Barta bounds for the 4fδ level of NaHe¹²⁺ at R = 2

An electron in ℝ³ has H = −½Δ − 11/r_A − 2/r_B in atomic units, with A and B fixed 2 apart. With ξ = (r_A+r_B)/2 and η = (r_B−r_A)/2, 4fδ is ρ²e^(2iφ)f(ξ)g(η), in cylindrical ρ and φ, where f has no node and g has one node. We enclose its energy E without any integral.

Bounds are rounded outwards (lower ones down, upper ones up). Gaps come from the printed bounds.

For E = −(1/2)p², 2r_Ar_B(H−E) acts on fg as the sum of
X = −(ξ²−1)∂² − 6ξ∂ + p²(ξ²−1) − 26ξ and Y = −(1−η²)∂² + 6η∂ + p²(1−η²) − 18η.
X's lowest eigenvalue α and Y's second β grow with p and cancel at 4fδ, so α + β ≥ 0 at some p proves E ≥ −(1/2)p². Barta's inequality, applied between the nodes, keeps them within the ranges of Xf/f and Yg/g for trial functions with the right numbers of nodes. These ratios have poles unless Xf and Yg vanish at the nodes.

From below, take p = 3.108, t = (ξ−1)/(ξ+1) in [0,1), and f = (ξ+1)^(1.183) e^(−3.108ξ)h(t). Then Xf/f has the term (6.216×4.183 − 26)ξ ≥ 0.001528, and the rest is −10.9025 − 3.7655t − [t(1−t)²h″ + (3 − 12.066t − 3.366t²)h′]/h. Put h = exp(∫v dt) with v = 0.278. That makes the rest
−11.7365 − 0.4884t + 1.0903t² − 0.0773t³,
whose turning and end values are −11.7365 at t = 0, −11.7921 at 0.23 and −11.2119 at 1. Adding the ξ term's 0.001528, α ≥ −11.791.
Put g = (η−0.573)exp(∫v dη) with v = ℓ + (η−0.573)(0.367 − 0.203η), where ℓ ≈ 2.5593 has the least degree that makes Yg vanish at 0.573. Then Yg/g = 9.6597 − 18η − 9.6597η² − (1−η²)(6.0011 + 1.8646η − 0.7201η² − 0.1962η³ + 0.0412η⁴) + 6η(2.3490 + 0.4833η − 0.203η²) − (−8.1989 − 5.5246η − 0.734η² + 0.406η³), the last bracket coming from differentiating the factor (η−0.573). That is
11.8575 − 0.2461η + 0.6955η² + 0.4369η³ − 0.7613η⁴ − 0.1962η⁵ + 0.0412η⁶,
whose turning and end values are 11.8383 at η = −1, 12.0815 at −0.64, 11.8372 at 0.16, 11.9683 at 0.75 and 11.8274 at 1. So β ≥ 11.827, α + β ≥ 0.036, and E ≥ −(1/2)(3.108)² ≥ −4.830. Here and below, coefficients are shown rounded, but each step and value uses the exact ones.

From above, take p = 3.085, and f = (ξ+1)^(1.21) e^(−3.085ξ)h(t). Then Xf/f has the term (6.17×4.21 − 26)ξ ≤ −0.0243, and the rest is −11.0957 − 3.8841t − [t(1−t)²h″ + (3 − 11.92t − 3.42t²)h′]/h. Put h = exp(∫v dt) with v = 0.25. That makes the rest
−11.8457 − 0.9666t + 0.98t² − 0.0625t³,
whose turning and end values are −11.8457 at t = 0, −12.0921 at 0.52 and −11.8948 at 1. Adding the ξ term's −0.0243, α ≤ −11.870.
Put g = (η−0.57)exp(∫v dη) with v = ℓ + (η−0.57)(0.32 − 0.13η), where ℓ ≈ 2.5330 has the least degree that makes Yg vanish at 0.57. Then Yg/g = 9.5172 − 18η − 9.5172η² − (1−η²)(5.9192 + 1.5927η − 0.4558η² − 0.1025η³ + 0.0169η⁴) + 6η(2.3506 + 0.3941η − 0.13η²) − (−8.2476 − 5.3259η − 0.64η² + 0.26η³)
= 11.8456 − 0.1634η − 0.1376η² + 0.6552η³ − 0.4727η⁴ − 0.1025η⁵ + 0.0169η⁶,
whose turning and end values are 10.8629 at η = −1, 11.8669 at −0.21 and 11.6414 at 1. So β ≤ 11.867, α + β ≤ −0.003, and E ≤ −(1/2)(3.085)² ≤ −4.758.

At p = 3.108, α's floor −11.791 becomes −14.67 without the coefficient 0.278. At p = 3.108, β's floor 11.827 becomes 8.00 with the node 0.573 at 0.523, 8.92 with the node 0.573 at 0.623, 8.37 without the coefficient 0.367 and 9.92 without the coefficient −0.203. Without (ξ+1)^(1.183), Xf/f would fall like −7.352ξ and give no bound.

Tuning p, the nodes and the polynomials in the two exponents, of the listed degrees in t and η, gives these bounds on E. It starts from a fit to the finite-difference results below. The slack is how far the floors lie under α and β at the true p.
degrees | lower | upper | gap/(−E) | slack under α, β | time
0, 1 | −6.32 | −4.51 | 38% | 3, 3 | 20 ms
0, 2 | −5.39 | −4.59 | 17% | 3, 0.5 | 40 ms
1, 3 | −4.822 | −4.773 | 1.0% | 0.01, 0.07 | 70 ms
1, 4 | −4.809 | −4.776 | 0.69% | 0.01, 0.005 | 60 ms
2, 5 | −4.80649 | −4.80598 | 0.011% | 0.002, 0.0002 | 60 ms
3, 7 | −4.806165 | −4.806125 | 0.00083% | 1×10⁻⁵, 3×10⁻⁵ | 90 ms
4, 9 | −4.80615732 | −4.80615665 | 1.4×10⁻⁵% | 2×10⁻⁶, <10⁻⁶ | 0.1 s

Finite differences, uncertified, give E ≈ −4.80616 and α = −β ≈ −11.87, with g vanishing at η ≈ 0.572.